A quadrilateral in the magnetic field B = 2.5

The vertices are (0, 0), (3, 0), (4, 4) and (0, 2). Bound the lowest eigenvalue λ₁ of the continuum (−i∇ − A)², with curl A = B and hard walls.

Bounds, including that on |A|, are rounded outwards (lower ones down, upper ones up). Percentages come from the printed bounds.

The flux is 2.5×10/2π = 3.98 quanta. Take A = B(0.1x − 0.5y + 0.7, 0.5x − 0.1y − 0.9).

corner | A/B | squared
(0, 0) | (0.7, −0.9) | 1.3
(3, 0) | (1, 0.6) | 1.36
(4, 4) | (−0.9, 0.7) | 1.3
(0, 2) | (−0.3, −1.1) | 1.3

So |A| ≤ 1.17B, and by the triangle inequality no √λₙ moves faster than 1.17 per unit of B. If the bound so carried for level n exceeds Ritz value n − 1, Lehmann–Goerisch restores tight lower bounds below n. Each step thus spends at least one level. At B = 0, where Lehmann–Goerisch starts the chain from Liu's bound on a higher level, 2.1874 ≤ λ₁ ≤ 2.1876. Each row carries one bound to the next field, checks it against the Ritz value below it, and encloses λ₁ there.

at the old B | new B | carried bound | Ritz | λ₁
λ₃₀ ≥ 45.30 | 0.02 | (√45.30 − 0.0234)² ≥ 44.98 | λ₂₉ ≤ 44.48 | 2.187 to 2.188
λ₂₆ ≥ 40.45 | 0.04 | (√40.45 − 0.0234)² ≥ 40.15 | λ₂₅ ≤ 39.29 | 2.187 to 2.188
λ₂₅ ≥ 38.45 | 0.08 | (√38.45 − 0.0468)² ≥ 37.87 | λ₂₄ ≤ 36.76 | 2.188 to 2.189
λ₂₃ ≥ 36.02 | 0.1 | (√36.02 − 0.0234)² ≥ 35.73 | λ₂₂ ≤ 34.80 | 2.188 to 2.189
λ₂₂ ≥ 34.42 | 0.14 | (√34.42 − 0.0468)² ≥ 33.87 | λ₂₁ ≤ 33.19 | 2.190 to 2.191
λ₂₁ ≥ 32.85 | 0.16 | (√32.85 − 0.0234)² ≥ 32.58 | λ₂₀ ≤ 32.07 | 2.191 to 2.192
λ₂₀ ≥ 31.70 | 0.22 | (√31.70 − 0.0702)² ≥ 30.91 | λ₁₉ ≤ 30.24 | 2.194 to 2.195
λ₁₉ ≥ 30.00 | 0.28 | (√30.00 − 0.0702)² ≥ 29.23 | λ₁₈ ≤ 28.70 | 2.198 to 2.199
λ₁₈ ≥ 28.52 | 0.3 | (√28.52 − 0.0234)² ≥ 28.27 | λ₁₇ ≤ 27.86 | 2.200 to 2.201
λ₁₇ ≥ 27.65 | 0.44 | (√27.65 − 0.1638)² ≥ 25.95 | λ₁₆ ≤ 25.68 | 2.215 to 2.216
λ₁₅ ≥ 25.01 | 0.6 | (√25.01 − 0.1872)² ≥ 23.17 | λ₁₄ ≤ 22.98 | 2.239 to 2.240
λ₁₄ ≥ 22.81 | 0.7 | (√22.81 − 0.117)² ≥ 21.70 | λ₁₃ ≤ 21.60 | 2.257 to 2.258
λ₁₃ ≥ 21.43 | 0.8 | (√21.43 − 0.117)² ≥ 20.36 | λ₁₂ ≤ 20.28 | 2.279 to 2.280
λ₁₂ ≥ 20.10 | 0.9 | (√20.10 − 0.117)² ≥ 19.06 | λ₁₁ ≤ 18.81 | 2.303 to 2.304
λ₁₁ ≥ 18.75 | 1.08 | (√18.75 − 0.2106)² ≥ 16.97 | λ₁₀ ≤ 16.75 | 2.353 to 2.354
λ₁₀ ≥ 16.70 | 1.12 | (√16.70 − 0.0468)² ≥ 16.31 | λ₉ ≤ 16.24 | 2.365 to 2.366
λ₉ ≥ 16.17 | 1.32 | (√16.17 − 0.234)² ≥ 14.34 | λ₈ ≤ 14.14 | 2.434 to 2.435
λ₈ ≥ 14.12 | 1.52 | (√14.12 − 0.234)² ≥ 12.41 | λ₇ ≤ 12.30 | 2.512 to 2.513
λ₇ ≥ 12.26 | 1.6 | (√12.26 − 0.0936)² ≥ 11.61 | λ₆ ≤ 11.52 | 2.547 to 2.548
λ₆ ≥ 11.49 | 1.92 | (√11.49 − 0.3744)² ≥ 9.091 | λ₅ ≤ 9.034 | 2.699 to 2.700
λ₅ ≥ 9.020 | 2.02 | (√9.020 − 0.117)² ≥ 8.330 | λ₄ ≤ 8.284 | 2.752 to 2.753
λ₄ ≥ 8.272 | 2.38 | (√8.272 − 0.4212)² ≥ 6.026 | λ₃ ≤ 5.975 | 2.959 to 2.960
λ₃ ≥ 5.968 | 2.5 | (√5.968 − 0.1404)² ≥ 5.301 | λ₂ ≤ 4.211 | 3.03468 to 3.03470

After 23 steps with 516 quintic functions (4.5 s), 3.03468 ≤ λ₁ ≤ 3.03470, a width of 0.0024% of the magnetic shift, which is about 3.03470 − 2.1874 = 0.8473. Also 4.210 ≤ λ₂ ≤ 4.211. The Landau bound λ₁ ≥ B reaches 82% of λ₁, and the diamagnetic bound, which is the field-free 2.1874, reaches 72%. Uncertified, the field-free state has the position covariance C ≈ [0.363, 0.083; 0.083, 0.288], so its shift B² det C/tr C ≈ 0.938 in the best linear gauge is 1.11 times the true one.